Lehmann's bounds on three ¹Σg⁺ levels of He₄⁶⁺ (line with spacings R, 2R/3 and R, R = 1.25 bohr)

Two electrons move in the continuum around fixed nuclei: He(1), He(2), He(3) and He(4) lie on a line in that order, with spacings R, 2R/3 and R, where R = 1.25. In atomic units Ĥ = h₁ + h₂ + 1/r₁₂, with h = −∇²/2 − 2/r_He(1) − 2/r_He(2) − 2/r_He(3) − 2/r_He(4). Energies omit the nuclear repulsion, 4/0.8333 + 2·4/1.25 + 2·4/2.0833 + 4/3.3333 ≈ 16.240. The point group is D∞h, of whose rotations about the z axis only multiples of 45° are used to sort the states. In the sector ¹Σg⁺ (totally symmetric), the levels are E₀ ≤ E₁ ≤ …, with each multiplet counted once. Enclose the lowest few together.

Energy bounds are rounded outwards (lower ones and ρ down, upper ones up), and certified gaps are rounded up. Heights above E₀ and their percentages come from the printed bounds.

The states of h below −2.22 are counted by the eigenvalues above 1 of its Birman–Schwinger kernel. Expanding that in 1540 Sturmians, with a bound on the rest, shows that eigenvalue number 16 is at most 0.954, so there are only 15: 4×σg + 3×σu + 2×πu + πg + δg. Gaussian orbitals |i⟩ approximate those, and 2×πu + 2×σu + πg + 2×σg + δg more allow for correlation. Bounds on their residuals prove h ≥ Σ eᵢ|i⟩⟨i| − 2.22(1 − P), where P projects on all 27. These are the main ones used below, with their radius about the centre of charge, their mean inverse distance from each kind of centre (which shows where they sit) and their e:

orbital | √⟨r²⟩ | ⟨1/r_He(1)⟩ | ⟨1/r_He(2)⟩ | e
1σg | 0.750 | 0.64 | 1.85 | −7.285
1σu | 1.34 | 0.97 | 1.14 | −5.692
2σg | 1.70 | 1.23 | 0.77 | −4.910
2σu | 1.62 | 1.01 | 1.15 | −3.960
3σg | 1.8 | 0.51 | 0.73 | −3.115
4σg | 2.8 | 0.53 | 0.52 | −2.313

Without repulsion a configuration has its bare energy, the sum of its e. A state with an electron outside P is only known to lie above −7.285 − 2.22 = −9.505, a ceiling on every bound from these orbitals. Bazley's projection restores part of the repulsion: by Cauchy–Schwarz, 1/r₁₂ is at least the operator that is (Q r₁₂ Q)⁻¹ on a set Q of configurations and 0 elsewhere, so that replacement lowers every level.

Alone in Q, a configuration is lifted by 1/⟨r₁₂⟩, which is less than its true ⟨1/r₁₂⟩, while the others stay at their bare energies. The lowest few are:

sector | configuration | bare | ⟨r₁₂⟩ | bare + 1/⟨r₁₂⟩ | ⟨1/r₁₂⟩
¹Σg⁺ | (1σg)² | −7.285 − 7.285 = −14.570 | 0.9554 | −13.52 | 1.40
¹Σg⁺ | 1σg 2σg | −7.285 − 4.910 = −12.195 | 1.702 | −11.61 | 0.803
¹Σg⁺ | (1σu)² | −5.692 − 5.692 = −11.384 | 1.666 | −10.78 | 0.892
¹Σg⁺ | 1σg 3σg | −7.285 − 3.115 = −10.400 | 1.830 | −9.85 | 0.709
¹Σg⁺ | (2σg)² | −4.910 − 4.910 = −9.820 | 2.065 | −9.34 | 0.852
¹Σg⁺ | 1σu 2σu | −5.692 − 3.960 = −9.652 | 1.726 | −9.07 | 1.02
¹Σg⁺ | 1σg 4σg | −7.285 − 2.313 = −9.598 | 2.700 | −9.23 | 0.521

That projection supplies a ρ ≤ Eₙ. Take the lowest n Ritz functions ψ of K correlated Gaussians, with upper bounds λ and residuals r = (Ĥ − λ)ψ. If their matrix of (Ĥ − x)(Ĥ − ρ) has k negative eigenvalues, then at least k levels lie between x and ρ, so Eₙ₋ₖ > x. That is Lehmann's bound. Even with half its kinetic energy, h is certified to stay above −10.1. So with T the electrons' kinetic energy and any s > 0, Ĥ + c ≥ (T + s)/2 for c = 20.2 + s/2. Dividing the product by Ĥ + c gives a weighted bound, in which (ρ + c)μ takes the place of ‖r‖² when x is near λ, for a certified μ ≥ 2⟨r|(T + s)⁻¹|r⟩. For comparison, "one by one" estimates the gap from applying that to single functions from the top down, each taking as its ρ the better of the result for the level above and Bazley's bound on it.

¹Σg⁺ has 6·7/2 (σg⊗σg) + 5·6/2 (σu⊗σu) + 4·5/2 (πu⊗πu) + 2·3/2 (πg⊗πg) + 2·3/2 (δg⊗δg) = 52 configurations. With Q made from the lowest orbitals:

orbitals | size of Q | E₀ ≥ | E₁ ≥ | E₂ ≥ | E₃ ≥
1 | 1 | −13.524 | −12.195 | −11.384 | −10.400
2 | 2 | −13.502 | −12.195 | −10.762 | −10.400
3 | 4 | −13.473 | −11.558 | −10.663 | −10.400
4 | 6 | −13.456 | −11.542 | −10.647 | −10.400
7 | 10 | −13.431 | −11.539 | −10.644 | −9.830
15 | 21 | −13.421 | −11.518 | −10.629 | −9.823
21 | 35 | −13.396 | −11.511 | −10.612 | −9.785
27 | 52 | −13.362 | −11.481 | −10.603 | −9.773

Take n = 3, ρ = −9.773, s = 5 and c = 22.7. In brackets is each Ritz value's gap to its weighted lower bound, with both rounded outwards:

K | λ₀ | λ₁ | λ₂ | seconds
12 | −13.249 (0.354) | −11.330 (2.090) | −10.437 (2.278) | 1.0
24 | −13.277 (0.102) | −11.411 (0.381) | −10.528 (0.898) | 1.9
48 | −13.288 (0.020) | −11.431 (0.066) | −10.551 (0.178) | 4.0
96 | −13.2899 (0.0025) | −11.4345 (0.0092) | −10.555 (0.023) | 13
192 | −13.29018 (0.00025) | −11.43501 (0.00081) | −10.5561 (0.0022) | 45
384 | −13.290207 (0.000023) | −11.435052 (0.000084) | −10.55620 (0.00022) | 190

At K = 384, the certified gaps compare with the estimates from the matrix's diagonal alone:

level | ‖r‖²/(ρ − λ) | unweighted gap | μ(ρ + c)/(ρ − λ) | weighted gap | one by one
E₀ | 0.158/3.517207 ≈ 0.045 | 0.046 | 6.07×10⁻⁶·12.927/3.517207 ≈ 2.2×10⁻⁵ | 0.000023 | 3.7×10⁻⁵
E₁ | 0.254/1.662052 ≈ 0.15 | 0.16 | 1.07×10⁻⁵·12.927/1.662052 ≈ 8.3×10⁻⁵ | 0.000084 | 0.00015
E₂ | 0.223/0.78320 ≈ 0.28 | 0.29 | 1.31×10⁻⁵·12.927/0.78320 ≈ 0.00022 | 0.00022 | 0.00022

level | leading configurations (uncertified) | best enclosure | height above E₀
E₀ | (1σg)² 96% | [−13.290230, −13.290207] | —
E₁ | 1σg 2σg 93% | [−11.435136, −11.435052] | [1.855071, 1.855178] (±0.0029%)
E₂ | (1σu)² 91% | [−10.55642, −10.55620] | [2.733787, 2.734030] (±0.0044%)